Saturation field of competing exchange on the J₁–J₂–J₃ honeycomb lattice, J = (−1, 0.6, 0.4)

Spins 1/2 sit on the infinite J₁–J₂–J₃ honeycomb lattice. Its 2D cell has two sites (A1, A2), and A2(−1,0) is A2 shifted by (−1,0) cells. Each cell's twelve bonds form three symmetry classes:
class 1, J₁ = −1: A1–A2, A1–A2(−1,0), A1–A2(0,−1) (first neighbours, making a connected net)
class 2, J₂ = 0.6: A1–A1(1,0), A1–A1(0,1), A1–A1(1,−1), A2–A2(1,0), A2–A2(0,1), A2–A2(1,−1) (second neighbours, making separate nets)
class 3, J₃ = 0.4: A1–A2(1,−1), A1–A2(−1,1), A1–A2(−1,−1) (third neighbours, making separate nets)
H = Σ J Sᵢ·Sⱼ − h Σ Sᶻᵢ counts each bond once, with ħ = 1. Bound h*, the least h at which the fully polarized state is a ground state.

Bounds are rounded outwards (lower ones down, upper ones up). Gaps and percentages come from the printed bounds.

Let p₁, p₂, p₃ average the singlet projector Π = 1/4 − S·S by class, and n average ν = 1/2 − Sᶻ. A cell's energy exceeds the polarized state's by 3p₁ − 3.6 p₂ − 1.2 p₃ + 2hn. Since 0 ≤ Πᵢⱼ ≤ νᵢ + νⱼ, and the antiferromagnetic couplings sum to 4.8 at A1, h* ≤ 4.8.

Give a magnon, or one flipped spin, the amplitudes u = 1, 1 on A1, A2, changing sign with each step along the second axis. A bond's Π is then (Δu)²/2, and by class Σ(Δu)² is 4, 4 × 2² = 16 and 3 × 2² = 12. So h* ≥ (−4 + 0.6 × 16 + 0.4 × 12)/(2 × 2) = 13/5 = 2.6.

Each of these optimized states lies below the polarized one for h under its entry, by interval arithmetic.
state | h* ≥
four unentangled spins, repeated by (1,0) (1,−2), with n = 0.07 | 2.430
one 16-site cluster, repeated by (3,−2) (1,2), with n = 0.01 | 2.586
one 16-site cluster joined by four 4-site gates, repeated by (3,−2) (1,2), with n = 0.11 | 2.449
A search for compact bound states of two, three or four magnons found none that beats one magnon.

Spread the coefficients of 3p₁ − 3.6 p₂ − 1.2 p₃ + 2hn over a cluster to make an operator W, perhaps with added terms whose weights cancel over equivalent places. If W ≥ 0, then summing its symmetry copies shows that no state lies below the polarized one, so h* ≤ h. Here are six of 50 clusters tried with tuned weights, each the best trade-off of bound and simplicity in its size range, except II, picked as a weaker contrast:
I, A1 with four of its twelve neighbours: A1, A2, A2(−1,0), A2(0,−1), A2(−1,−1)
II, a 6-site simplex: A1, A2, A1(1,0), A2(0,−1), A1(1,−1), A2(1,−1)
III, A1 with six of its twelve neighbours: A1, A2, A2(−1,0), A2(0,−1), A2(1,−1), A2(−1,1), A2(−1,−1)
IV, a triangle with six of its 16 neighbours: A1, A2, A1(1,0), A2(0,−1), A2(1,−1), A2(1,0), A2(−1,0), A2(0,1), A2(−1,1)
V, a 6-site simplex with six of its 18 neighbours: A1, A2, A1(1,0), A2(0,−1), A1(1,−1), A2(1,−1), A1(0,1), A1(0,−1), A2(1,0), A2(−1,0), A1(2,−1), A2(1,−2)
VI, a square with ten of its 24 neighbours: A1, A1(1,0), A2(0,1), A2(−1,1), A2, A1(0,1), A2(1,0), A2(−1,0), A1(1,1), A1(−1,1), A2(0,−1), A1(0,2), A2(1,−1), A1(−1,2)
The table has the best h at which a search by Newton's method certified each, to 0.001, with the number of free weights in brackets.
cluster | sites | equal weights | tuned weights | added pair terms | added three-site terms | gap relative to 2.600 | seconds
I | 5 | 4.455 | 2.805 (6) | 2.732 (12) | 2.722 (18) | 4.7% | 0.4
II | 6 | 3.151 | none free | none free | none free | 21% | 0.3
III | 7 | 3.700 | 2.726 (3) | 2.717 (5) | 2.706 (6) | 4.1% | 1
IV | 9 | 3.587 | 2.693 (14) | 2.678 (42) | not run | 3.0% | 0.8
V | 12 | 2.873 | 2.675 (4) | 2.665 (10) | not run | 2.5% | 3
VI | 14 | 3.480 | 2.665 (15) | 2.654 (53) | not run | 2.1% | 15

At h = 2.68, number the sites of V from 1 to 12 and share out these weights evenly:
Π, class 1, total 3: 1.8 over 1–2, 1–4, 2–3, 3–6, 4–5, 5–6; 1.2 over 1–10, 2–7, 3–9, 4–8, 5–12, 6–11
Π, class 2, total −3.6: −1.7 over 1–3, 1–5, 2–4, 2–6, 3–5, 4–6; −1.9 over 1–7, 1–8, 2–9, 2–10, 3–7, 3–11, 4–10, 4–12, 5–8, 5–11, 6–9, 6–12
Π, class 3, total −1.2: −0.8 over 1–6, 2–5, 3–4; −0.4 over 7–9, 7–10, 8–10, 8–12, 9–11, 11–12
ν, total 5.36: 3.76 over 1, 2, 3, 4, 5, 6; 1.6 over 7, 8, 9, 10, 11, 12
With 1 to 6 flipped spins, W's lowest levels are 0.00091, 0.0017, 0.050, 0.18, 0.40, 0.70, and no other sector of flipped spins goes below the least of them. Interval Cholesky factorization proves W ≥ 0.00091 outside the polarized state, where it vanishes, so h* ≤ 2.68. The table's 2.675 comes from a separate certificate at that h, with the weights tuned to seven decimals.

The best upper bound is the table's entry for VI with added pair terms, whose certificate isn't printed. So 2.600 ≤ h* ≤ 2.654. Cluster VI closes 98% of the distance from 4.8 to 2.600. No state tried beats the single magnon's 2.600, but the bounds leave room for one.